Three electrons on a ring with a barrier

Three electrons (ħ = m = 1) move in the continuum on a ring of circumference 16, with −8 ≤ x ≤ 8, in the potential v(x) = χ[−0.5, 0.5], where χ is 1 on its interval and 0 elsewhere. They have the softened Coulomb repulsion w(r) = 0.5/√(r² + 0.25) along the chord r = (16/π)|sin(πΔx/16)|. E is the lowest doublet without flux. What does a flux Φ of half a quantum do?

Bounds, including those on w and one-electron levels, are rounded outwards (lower ones down, upper ones up). Gaps come from the printed numbers.

The lowest one-electron levels are:
Φ | orbital | free wavenumber | energy to first order in v | certified at least
0 | 1 | 0 | 0 + 0.063 | 0.016
0 | 2, 3 | ±(1/8)π | 0.077 + 0.063 ± 0.061 | 0.078, 0.148
0 | 4, 5 | ±(1/4)π | 0.308 + 0.063 ± 0.056 | 0.313, 0.412
½ | 1, 2 | ±(1/16)π | 0.019 + 0.063 ± 0.062 | 0.019, 0.065
½ | 3, 4 | ±(3/16)π | 0.173 + 0.063 ± 0.059 | 0.176, 0.263
Dropping w gives E ≥ 2 × 0.016 + 0.078 = 0.110, and w ≥ w(16/π) ≥ 0.097 for each of three pairs raises that to 0.401.

A preliminary trial state gives E ≤ 0.63. Bazley's inequality w ≥ P[P(w + c)⁻¹P]⁻¹P − c holds for any projection P and shift c > 0. If P keeps the orbital products with energy under the cutoff 0.63 + 3c, all others stay at or above 0.63, and a finite matrix gives the bound. Projected singly, the pairs in the orbitals (1,1,2), even or odd under exchange, would trade means for harmonic means:
pair | number | ⟨w⟩ | 1/⟨1/(w + 0.05)⟩ − 0.05
(1,1) even | 1 | 0.273 | 0.183
(1,2) odd | 1.5 | 0.234 − 0.109 ≈ 0.125 | 0.117
(1,2) even | 0.5 | 0.234 + 0.109 ≈ 0.343 | 0.235
First order is about 0.110 + 0.273 + 1.5 × 0.125 + 0.5 × 0.343 ≈ 0.742. The cutoff 0.78 keeps 32 doublets and gives 0.612. The best trial state's main configurations in the first eight orbitals have these uncertified weights.
orbitals | energy | in that matrix's lowest state | in the best trial state
(1,1,2) | 2 × 0.016 + 0.078 = 0.110 | 0.7607 | 0.7100
(1,2,3) | 0.016 + 0.078 + 0.148 = 0.242 | 0.1056 | 0.1122
(2,3,3) | 0.078 + 2 × 0.148 = 0.374 | 0.0640 | 0.0783
(1,1,4) | 2 × 0.016 + 0.313 = 0.345 | 0.0252 | 0.0298
(1,3,4) | 0.016 + 0.148 + 0.313 = 0.477 | 0.0180 | 0.0241
(1,2,5) | 0.016 + 0.078 + 0.412 = 0.506 | 0.0139 | 0.0198
(2,4,4) | 0.078 + 2 × 0.313 = 0.704 | 0.0038 | 0.0060
all others | – | 0.0088 | 0.0198

Rayleigh–Ritz gives upper bounds, and gaps are relative to w's effect, 0.512.
c | cutoff | states | lower | upper | gap | time
0.05 | 0.78 | 32 | 0.612 | 0.629 | 3.3% | 30 ms
0.3 | 1.53 | 102 | 0.6196 | 0.6235 | 0.76% | 30 ms
1 | 3.63 | 421 | 0.62189 | 0.62255 | 0.13% | 0.10 s
2 | 6.63 | 1057 | 0.62224 | 0.62243 | 0.037% | 0.66 s
So 0.62224 ≤ E ≤ 0.62243. The trial state has ⟨Σw⟩ ≈ 0.436 and largest natural occupations 1.672, 0.982, 0.293, 0.036.

The same method encloses the other states.
state | bound without w | main orbitals and weight | lower | upper | minus E
lowest quartet at Φ = 0 | 0.242 | (1,2,3), 98% | 0.644322 | 0.644349 | [0.021892, 0.022109]
lowest doublet at Φ = ½ | 0.103 | (1,1,2), 71% | 0.61513 | 0.61532 | [−0.00730, −0.00692]
lowest quartet at Φ = ½ | 0.260 | (1,2,3), 98% | 0.661728 | 0.661751 | [0.039298, 0.039511]
The flux lowers the ground state by between 0.00692 and 0.00730. The ground state is a doublet at both fluxes.

Other repulsions give:
w | ground state at Φ = 0 | at Φ = ½ | shift
0.05/√(r² + 0.25) | doublet [0.17278, 0.17283] | doublet [0.16648, 0.16652] | [−0.00635, −0.00626]
0.125/√(r² + 0.25) | doublet [0.25913, 0.25928] | doublet [0.25279, 0.25294] | [−0.00649, −0.00619]
0.25/√(r² + 0.25) | doublet [0.39047, 0.39073] | doublet [0.38391, 0.38419] | [−0.00682, −0.00628]
0.75/√(r² + 0.25) | doublet [0.83201, 0.83251] | doublet [0.82460, 0.82509] | [−0.00791, −0.00692]